Energy bounds for the spin-½ Heisenberg chain with bonds from the substitution A → AB, B → AAAB

An infinite chain has spins Sₙ of length ½ (ħ = 1). A bond of type A adds 0.75 Sₙ·Sₙ₊₁ to H, and one of type B adds Sₙ·Sₙ₊₁. The letters are those of the infinite word that A → AB, B → AAAB generates. Bound the ground-state energy per site, e.

Bounds are rounded outwards (lower ones down, upper ones up). Gaps come from the printed bounds.

The word begins ABAAABABABABAAABABAAABAB. The letter counts transform by [[1, 3], [1, 1]], with leading eigenvalue 1 + √3, so A and B have frequencies (3 − √3)/2 and (−1 + √3)/2. Counting longer words in the substituted ones gives theirs likewise. Share each term equally among the windows of three spins that hold it. H is the sum of the windows' operators, so e is at least the mean of their lowest levels.

bonds | frequency | operator | lowest level
AA | 2 − √3 | 0.375 S₁·S₂ + 0.375 S₂·S₃ | −0.375
AB | (−1 + √3)/2 | 0.375 S₁·S₂ + 0.5 S₂·S₃ | −(7 + 2√13)/32 ≈ −0.4441
BA | (−1 + √3)/2 | 0.5 S₁·S₂ + 0.375 S₂·S₃ | −(7 + 2√13)/32 ≈ −0.4441

So e ≥ −0.4256.

On five spins equal shares give −0.4113. Shares may depend on the word, if they still add up along the chain. These optimized and rounded ones do better:

bonds | frequency | operator | lowest level
AAAB | (2 − √3)/2 | 0.1 S₁·S₂ + 0.2 S₂·S₃ + 0.2 S₃·S₄ + 0.1 S₄·S₅ | −(2 + √13)/20 ≈ −0.2803
AABA | (2 − √3)/2 | 0.15 S₁·S₂ + 0.3 S₂·S₃ + 0.4 S₃·S₄ + 0.15 S₄·S₅ | −0.4733
ABAA | (2 − √3)/2 | 0.15 S₁·S₂ + 0.4 S₂·S₃ + 0.3 S₃·S₄ + 0.15 S₄·S₅ | −0.4733
ABAB | (−3 + 2√3)/2 | 0.15 S₁·S₂ + 0.4 S₂·S₃ + 0.2 S₃·S₄ + 0.1 S₄·S₅ | −0.4120
BAAA | (2 − √3)/2 | 0.1 S₁·S₂ + 0.2 S₂·S₃ + 0.25 S₃·S₄ + 0.1 S₄·S₅ | −0.3061
BABA | (−3 + 2√3)/2 | 0.1 S₁·S₂ + 0.25 S₂·S₃ + 0.4 S₃·S₄ + 0.15 S₄·S₅ | −0.4278

So e ≥ −0.4003.

From above, cut the chain into blocks in symmetrized ground states, so that cut bonds average to zero. For example, open blocks have ground energies −0.563 for A, −0.750 for B, −1.212 for AAA, −1.385 for AAB, −1.286 for ABA and −1.563 for BAB. Optimized cuts give e ≤ −0.349 for blocks of up to 2 spins, −0.366 for 4, −0.373 for 6, −0.376 for 8, −0.378 for 10, −0.379 for 12 and −0.380 for 14. With up to six, the main blocks are BAAAB (33% of the spins), AABAB (26%) and BABAA (22%). After 7 substitutions A and B become blocks of 896 and 1552 spins that tile the chain with the frequencies of A and B. On them, matrix-product states of bond dimension 16 have energies of at most −345.82 and −599.36, so the mean energy over the mean length gives e ≤ −0.3860.

In the optimized lower bounds below, each window may pass to the next any operator on their common spins, which can beat the shares printed above. A gap is the distance to −0.3860, as a fraction of |e| ≈ 0.3860.

spins | words | equal shares | gap | optimized | gap | time
3 | 3 | −0.4256 | 10% | −0.4256 | 10% | 0.09 s
4 | 5 | −0.456 | 18% | −0.425 | 10% | 0.2 s
5 | 6 | −0.4113 | 6.6% | −0.400 | 3.6% | 0.4 s
6 | 7 | −0.424 | 9.8% | −0.400 | 3.6% | 0.5 s
7 | 8 | −0.405 | 4.9% | −0.3918 | 1.5% | 0.9 s
8 | 10 | −0.411 | 6.5% | −0.3917 | 1.5% | 3 s

Hence −0.3917 ≤ e ≤ −0.3860. The lower bound comes from the optimized windows of eight spins in this table, by a separate certificate that is not printed.